Weighted clusters for the spin-1/2 Heisenberg model on a partly bond-decorated trellis lattice, J = (1, 1, 1)

Spins 1/2 sit on the infinite trellis lattice with an extra site on each bond of one kind. Its 2D cell has three sites (A1, A2, B), and A1(1,0) is A1 shifted by (1,0) cells. Each cell's six bonds form three symmetry classes:
class 1, J₁ = 1: A1–A1(1,0), A2–A2(1,0) (original bonds, making chains)
class 2, J₂ = 1: A1–A2, A1–A2(1,0) (original bonds, making chains)
class 3, J₃ = 1: A1–B(0,1), A2–B (making three-site paths)
H = Σ J Sᵢ·Sⱼ counts each bond once, with ħ = 1. Bound the ground-state energy per site, e.

Bounds are rounded outwards (lower ones down, upper ones up). Unless stated otherwise, gaps and percentages come from the printed numbers.

Let c₁, c₂, c₃ be the means of ⟨S·S⟩ over each class. Then e = (2/3)c₁ + (2/3)c₂ + (2/3)c₃. Adding angular momenta shows 2c₃ ≥ −1 on a two-arm star (B, A2, A1(0,−1)), 2c₁ + c₃ ≥ −5/4 on a three-arm star (A1, A1(1,0), A1(−1,0), B(0,1)) and c₁ + 2c₂ ≥ −3/4 on a triangle (A1, A2, A2(1,0)). Multiplying by 0.25, 1/6 and 1/3 and summing gives e ≥ −0.7084.

Any state bounds e from above. These repeat a unit along the given cell vectors, perhaps with commuting or disjoint gates on top, so that interval arithmetic can evaluate them on the infinite lattice.
optimized unit | repeated by | e ≤
21 unentangled spins | (3,1) (1,−2) | −0.3539
21 spins with 42 commuting gates exp(−iθSᶻSᶻ), one a bond, in local axes | (3,1) (1,−2) | −0.4945
one 15-site cluster | (4,−1) (1,1) | −0.4652
one 12-site cluster joined by three 4-site gates | (3,−1) (1,1) | −0.5088

For Anderson's cluster bound, spread one cell's total couplings, 2 for c₁, 2 for c₂ and 2 for c₃, over the matching terms in a cluster, to make an operator W. Averaged over its symmetry copies, ⟨W⟩ = 3e in the ground state, so e ≥ λ/3 for its lowest eigenvalue λ. The weights can be tuned, and other terms added with weights that cancel over equivalent places, since neither changes that average. These are six of 50 clusters tried with tuned weights, each the best trade-off of bound and simplicity in its size range, except III, picked as a weaker contrast:
I, A1 with its five neighbours: A1, B(0,1), A2, A2(1,0), A1(1,0), A1(−1,0)
II, A1 with its five neighbours and one further site: A1, B(0,1), A2(0,1), A2, A2(1,0), A1(1,0), A1(−1,0)
III, a hexagon with two of its ten neighbours: A1, A1(1,0), B(1,1), A2(1,1), A2(0,1), B(0,1), A1(0,1), A2(1,0)
IV, B with its two neighbours and eight further sites: B, A2, A1(0,−1), A1, A1(−1,0), A2(0,−1), A2(1,−1), A2(1,0), A2(−1,0), A1(1,−1), A1(−1,−1)
V, B with its two neighbours and ten further sites: B, A2, A1(0,−1), A2(1,0), A2(−1,0), A1(1,−1), A1(−1,−1), B(1,0), B(−1,0), A1, A1(−1,0), A2(0,−1), A2(1,−1)
VI, a hexagon with its ten neighbours: A1, A1(1,0), B(1,1), A2(1,1), A2(0,1), B(0,1), A1(0,1), A2(1,0), A2, A1(1,1), A1(−1,1), A2(2,0), A1(−1,0), A1(2,0), A2(−1,1), A2(2,1)

The table has certified lower bounds on e, with the number of free weights in brackets. The gap is from a row's best bound to the best trial state's energy, relative to that energy's magnitude, 0.5088.
cluster | sites | bonds by class | equal weights | tuned weights | added pair terms | added four-site terms | gap | seconds
I | 6 | 3+4+1 | −0.7868 | −0.6278 (2) | none free | none free | 23% | <0.1
II | 7 | 3+4+2 | −0.7055 | −0.5984 (3) | none free | none free | 18% | <0.1
III | 8 | 2+4+4 | −0.6613 | none free | none free | none free | 30% | 0.1
IV | 11 | 6+8+2 | −0.6570 | −0.5748 (2) | −0.5735 (4) | −0.5697 (14) | 12% | 0.7
V | 13 | 6+8+6 | −0.6534 | −0.5689 (3) | −0.5650 (7) | not run | 11% | 1
VI | 16 | 10+12+4 | −0.6428 | −0.5639 (4) | −0.5622 (14) | not run | 10% | 24
On VI, tuned weights close 59% of the gap from −0.6428 and added pair terms 1.3%. The 7 sites of II beat the 8 of III by 0.0629.

Number the sites of VI from 1 to 16. Each row's terms share its weight evenly.
for | terms | equal weight | mean in a ground state of that W | tuned weight
c₁ | 1–2, 4–5 | 0.4 | −0.059 | 1.01
c₁ | 1–13, 2–14, 4–16, 5–15 | 0.8 | −0.347 | 0.93
c₁ | 7–10, 7–11, 8–9, 8–12 | 0.8 | −0.430 | 0.06
c₂ | 1–8, 2–8, 4–7, 5–7 | 2/3 | −0.153 | 1.02
c₂ | 1–9, 2–12, 4–10, 5–11 | 2/3 | 0.128 | 0.67
c₂ | 9–13, 10–16, 11–15, 12–14 | 2/3 | −0.449 | 0.31
c₃ | 1–6, 2–3, 3–4, 5–6 | 2 | −0.484 | 2
Equal weights let c₂ be −0.449 on 9–13 but 0.128 on the equivalent 1–9. Tuning gives these two terms the weights 0.078 and 0.17, and both means become −0.092 in a mixture of the tuned W's lowest states. For total Sᶻ = 0, 1, 2, 3, 4, W's lowest levels are −1.6916, −1.6916, −1.6825, −1.6658, −1.6298, and no other sector goes below the least of them. With these rounded weights, interval Cholesky factorization proves W ≥ −1.6917, so e ≥ −0.5639.

That optimum still tells apart operators that the lattice makes equivalent. Added terms equalize the sets (a), (b) and (c) in turn, each the best of up to four tried, using four of the ten further free weights.
set | added terms | mean just before its turn | weight
(a) | S·S on 1–14, 2–13, 4–15, 5–16 | 0.135 | 0.05
(a) | S·S on 9–12, 10–11 | 0.036 | −0.05
(b) | S·S on 1–7, 2–7, 4–8, 5–8 | −0.032 | 0.07
(b) | S·S on 1–11, 2–10, 4–12, 5–9 | −0.052 | −0.12
(b) | S·S on 9–15, 10–14, 11–13, 12–16 | −0.006 | 0.05
(c) | S·S on 1–5, 2–4 | 0.195 | −0.09
(c) | S·S on 13–15, 14–16 | 0.216 | 0.09
The seven earlier weights are now 1.02, 0.93, 0.05, 0.99, 0.77, 0.24, 2. With this rounding, W ≥ −1.6878, so e ≥ −0.5626, a gain of 0.0013. With unrounded weights, the three steps bring 46%, 23% and 31% of the gain. The table's −0.5622 comes from a separate certificate, with all 14 free weights tuned to seven decimals.

The best lower bound is the table's entry for VI with added pair terms, whose certificate isn't printed. So −0.5622 ≤ e ≤ −0.5088, which is 0.1549 to 0.2083 below the unentangled state's −0.3539. Diagonalizing 18 sites with periods (3,0) (1,−2) gives an uncertified −0.5331.
uncertified mean | optimum of cluster VI | best trial state | difference × coefficient in e
c₁ | −0.3173 | −0.3028 | 0.0097
c₂ | −0.0868 | −0.0431 | 0.0291
c₃ | −0.4391 | −0.4173 | 0.0145
The last column adds up to 0.0533, which differs from cluster VI's gap of 0.0534 owing to rounding.

Retuning cluster V, without added terms, at other values of J₃ gives these bounds, beside its uncertified means:
J₃ | e ≥ | c₁ | c₂ | c₃
0.25 | −0.3872 | −0.41 | −0.11 | −0.25
0.5 | −0.4375 | −0.38 | −0.11 | −0.34
0.75 | −0.4998 | −0.35 | −0.10 | −0.40
1.25 | −0.6422 | −0.30 | −0.10 | −0.45
1.5 | −0.7179 | −0.28 | −0.10 | −0.46
2 | −0.8741 | −0.26 | −0.10 | −0.47
Used as a trial state at another J₃, the original ground state has energy e + ((2/3)c₃)(J₃ − 1), which can't be below that row's bound. Since e ≤ −0.5088, J₃ = 2 gives c₃ ≥ (−0.8741 + 0.5088)/(2/3) ≥ −0.548 and J₃ = 0.25 gives c₃ ≤ (−0.3872 + 0.5088)/(−0.5) ≤ −0.243.